Stark shift of iodobenzene at 3 kV/cm

Treat iodobenzene (SMILES Ic1ccccc1) as a rigid rotor with principal axes a, b and c, ignoring nuclear spin. Its calculated dipole (B3LYP/def2-SVPD) is 1.69 D along the a axis. With no angular momentum about the field, a state is a function of the field's direction n = (x, y, z) in the frame (a, b, c). In GHz, with its rounded rotational constants, a coupling of 0.5034 per D·kV/cm and L = −i n×∇ on the unit sphere,

H = 5.65 L_x² + 0.735 L_y² + 0.651 L_z² − 2.55x.

Bound its lowest eigenvalue E, and how well 3 kV/cm orients the dipole. All claims are about this model, not about experiment.

Bounds, including derived ones and any figure marked "at least", are rounded outwards (lower ones down, upper ones up). Gaps and percentages come from the printed bounds.

The field term alone gives E ≥ −2.55. To use the kinetic energy, take Barta's bound E ≥ min Hψ/ψ with ψ = exp(k·n). The linear part of this local energy is (1.386k_x − 2.55)x, when k_y = k_z = 0, and the rest is −5.65(n×k)_x² − 0.735(n×k)_y² − 0.651(n×k)_z². Cancelling the linear part, with k ≈ (1.84, 0, 0), proves E ≥ −2.49. The better choice k = (1.06, 0, 0) has

Hψ/ψ ≈ −1.0808x − 0.7315y² − 0.8258z².

Add 0.826(x² + y² + z² − 1), which is zero, and complete the squares:

0.826(x − 0.6543)² + 0.09454y² + 0.000154z² − 1.1796.

Done in exact fractions, this gives E ≥ −1.180.

From above, k = (1.3, 0, 0) has |⟨n⟩| = coth 2|k| − 1/(2|k|) = 0.6264789, with |k| = 1.300000, and energy (0.6264789/1.300000)(0.693·1.3² − 2.55·1.3). Hence E ≤ −1.0331.

For a convergent ladder, keep the spherical harmonics up to J, and within the rest replace the field term by its minimum, −2.55. That lowers H and leaves only shell J + 1 coupled; higher shells lie above 0.651(J + 2)(J + 3) − 2.55. At J = 0 the coupled levels solve E = −2.55²/[3(−1.164 − E)], the rest of shell 1 lies at 3.751 and 3.835, and the bound is the least of all these.

J | lower | Ritz (upper) | gap/|E| | time
0 | −2.2 | 0 | 211% | 6 ms
1 | −1.15 | −0.93 | 21% | 5 ms
2 | −1.0428 | −1.0373 | 0.53% | 6 ms
3 | −1.041252 | −1.041193 | 0.0057% | 6 ms
4 | −1.0412421 | −1.0412417 | 3.8×10⁻⁵% | 8 ms
5 | −1.0412420 | −1.0412419 | 9.6×10⁻⁶% | 8 ms

So the exponentials miss E by 13% from below and 0.78% from above, and the ladder passes them at J = 1 and J = 2. Second-order perturbation theory, −(2.55²/1.386)/3 = −1.564, is too low by at least 0.52. Harmonic libration about the field, with quanta 1.822 and 1.936, gives half their sum less 2.55, or −0.671, too high by at least 0.37.

E is concave in the field, and its slope against the relative field is −2.55⟨cos⟩, for the angle between dipole and field. At 2.97 and 3.03 kV/cm it is at least −1.02537 and −1.057166, against at most −1.041241 midway. So (−1.02537 + 1.041241)/0.01 ≤ 2.55⟨cos⟩ ≤ (−1.041241 + 1.057166)/0.01, and for iodobenzene ⟨cos⟩ lies in [0.6223, 0.6246]. The next eigenvalue of this H, 1.386 above E without a field, lies in [1.781933, 1.781935] by the last row's matrices, which is 2.82317 to 2.82318 above it.

Gaps and ratios use the printed bounds unless stated. Intermediate decimals and uncertified values are each rounded from full precision. The comparisons with E use the table's best bounds, which are tighter than the worked exponentials'.